Local-energy lower bounds in the triplet M = 0⁻ sector of charges −1, −1, +2 with masses 1, 1, 1 in a plane

Particles 1, 2 and 3 have charges −1, −1, +2 and masses 1, 1, 1, and move in a continuous plane, with 1/r potentials. The first two are identical, with spin ½. With ħ = 1,
H = p₁²/2 + p₂²/2 + p₃²/2 − 2/r₁ − 2/r₂ + 1/r₁₂,
where r₁ and r₂ are measured from particle 3 and p₃ = −p₁ − p₂.
The triplet M = 0⁻ sector has angular momentum 0, odd parity under reflection and antisymmetry in the positions of 1 and 2. It has no s orbitals, so its continuum starts at E∞ = −4/9, the 2p energy of the pair (1, 3), whose reduced mass is 0.5. Bound the bottom E₁ of its spectrum from below without knowing any higher level, with gaps relative to the binding energy B = E∞ − E₁.

Bounds and the final range are rounded outwards (lower ends down, upper ends up). Gaps come from the printed numbers.

Barta's inequality. Every function of the sector is A times a function of r₁, r₂, r₁₂, with A = x₁y₂ − y₁x₂. Take φ = N exp(−S) with N = A, which needn't be normalizable. Writing ψ = φf gives ⟨H⟩ = ∫ |φ|² Σᵢ|∇ᵢf|²/(2mᵢ) + ⟨Hφ/φ⟩, so E₁ is at least the infimum of the local energy Hφ/φ = V + Σᵢ(ΔᵢS − |∇ᵢS|² + 2∇ᵢS·∇ᵢN/N)/(2mᵢ), as the kinetic energy annihilates N. The poles of the potential V cancel if S's slope in each distance is exactly that pair's reduced mass times its attraction, divided by ½ (in a plane) plus the order of N's zero where that pair meets, here 0.5 × 2/1.5 and −0.5 × 1/1.5. That gives S₀ = (2/3)r₁ + (2/3)r₂ − (1/3)r₁₂ and, with θᵢ the angle at particle i,
Hφ/φ = −1 + (2/9) cos θ₁ + (2/9) cos θ₂ − (4/9) cos θ₃.
This is least on a straight line, since a stationary triangle would need all three cosines' coefficients to share a strict sign. With particle 1, 2 or 3 in the middle it is −13/9, −13/9 or −1/9, so E₁ ≥ −13/9. Dropping the repulsion and p₃² gives −16/9, which is worse. From above, 154 Hylleraas terms give E₁ ≤ −0.644934, which sets the scale B ≈ 0.2005.

Cubic corrections. Take S = S₀ + P/(ℓ² + r₁² + r₂²) with ℓ = 5, where the cubic P leaves those slopes unchanged wherever two particles meet. Hφ/φ is concave in P, so the best P solves a convex problem. Its terms were dropped one at a time, always the one least missed on a sample of triangles. The table admits them in the reverse order, and gives the best bound so far:
term added | E₁ ≥ | gap/B
r₁₂² | −13/9 | 4.0
(r₁³ + r₂³) | −1.15 | 2.5
(r₁ + r₂)(r₁r₂ − r₁₂²) | −0.999 | 1.8
r₁₂³ | −0.998 | 1.8
[r₁r₂(r₁ + r₂ − r₁₂) + r₁₂(r₁² + r₂²)/2] | −0.864 | 1.1
(r₁² + r₂²) | −0.825 | 0.90
With all the terms, ℓ = 2 gives −0.878, ℓ = 10 gives −0.908 and ℓ = 30 gives −1.174.

Certificates. Clearing denominators turns Hφ/φ − E into a polynomial of degree 11, and its Bernstein coefficients are checked to be nonnegative on boxes of size and shape that cover all triangles, however large. With P's coefficients rounded, which can cost a little,
P = 1.9r₁₂² − 0.41(r₁³ + r₂³) proves E₁ ≥ −1.15;
P = 1.9r₁₂² − 0.18(r₁³ + r₂³) − 0.0014r₁₂³ − 0.065(r₁ + r₂)(r₁r₂ − r₁₂²) proves E₁ ≥ −1.005;
P = 0.79(r₁² + r₂²) + 1.7r₁₂² − 0.44(r₁³ + r₂³) − 0.24r₁₂³ − 0.37(r₁ + r₂)(r₁r₂ − r₁₂²) + 0.44[r₁r₂(r₁ + r₂ − r₁₂) + r₁₂(r₁² + r₂²)/2] proves E₁ ≥ −0.83. On a few triangles, the local energy of S₀ compares as follows with that for the last P, whose three parts use the unrounded slopes:
r₁, r₂, r₁₂ | Hφ/φ for S₀ | S's three slopes | V | terms linear in S | quadratic term | Hφ/φ
2, 4, 2 | −1.44 | 0.657, 0.429, −0.0293 | −1.000 | 1.264 | −0.905 | −0.641
2, 4, 6 | −0.11 | 0.686, 0.458, 0.156 | −1.33 | 1.29 | −0.57 | −0.61
2, 10, 8 | −1.44 | 0.682, 0.146, 0.180 | −1.08 | 1.13 | −0.52 | −0.47
4, 6, 8 | −0.54 | 0.545, 0.297, 0.202 | −0.71 | 0.46 | −0.51 | −0.76
6, 8, 10 | −0.69 | 0.476, 0.263, 0.199 | −0.483 | 0.279 | −0.434 | −0.638
8, 10, 2 | −1.44 | 0.561, 0.377, −0.167 | 0.05 | 0.11 | −0.73 | −0.57

What holds the cubic bound down at ℓ = 5. The dual optimum (uncertified) is a distribution over the triangles where Hφ/φ is least, here with r₁ ≤ r₂. Each row merges nearby triangles and shows the heaviest:
weight | r₁, r₂, r₁₂
54% | 3.61, 3.61, 5.67
24% | 1.61, 1.61, ≈ 0 (flat)
11% | infinitely large, as ≈ 0 : 1.00 : 1.00 (flat)
6% | infinitely large, as 1.00 : 1.00 : ≈ 0 (flat)
5% | ≈ 0, 3.17, 3.17 (flat)
< 1% | all others

Higher degrees. Take S = S₀ + P/(ℓ² + r₁² + r₂²)ⁿ, with P of degree 2n + 1 and ℓ from a coarse scan:
n | coefficients | ℓ | E₁ ≥ | gap/B | seconds
1 | 6 | 5 | −0.825 | 0.90 | 0.2
2 | 23 | 3 | −0.6702 | 0.13 | 1
3 | 55 | 3 | −0.64885 | 0.020 | 7
4 | 106 | 3 | −0.645602 | 0.0033 | 30
So −0.645602 ≤ E₁ ≤ −0.644934. The binding energy lies between 0.200489 and 0.201158.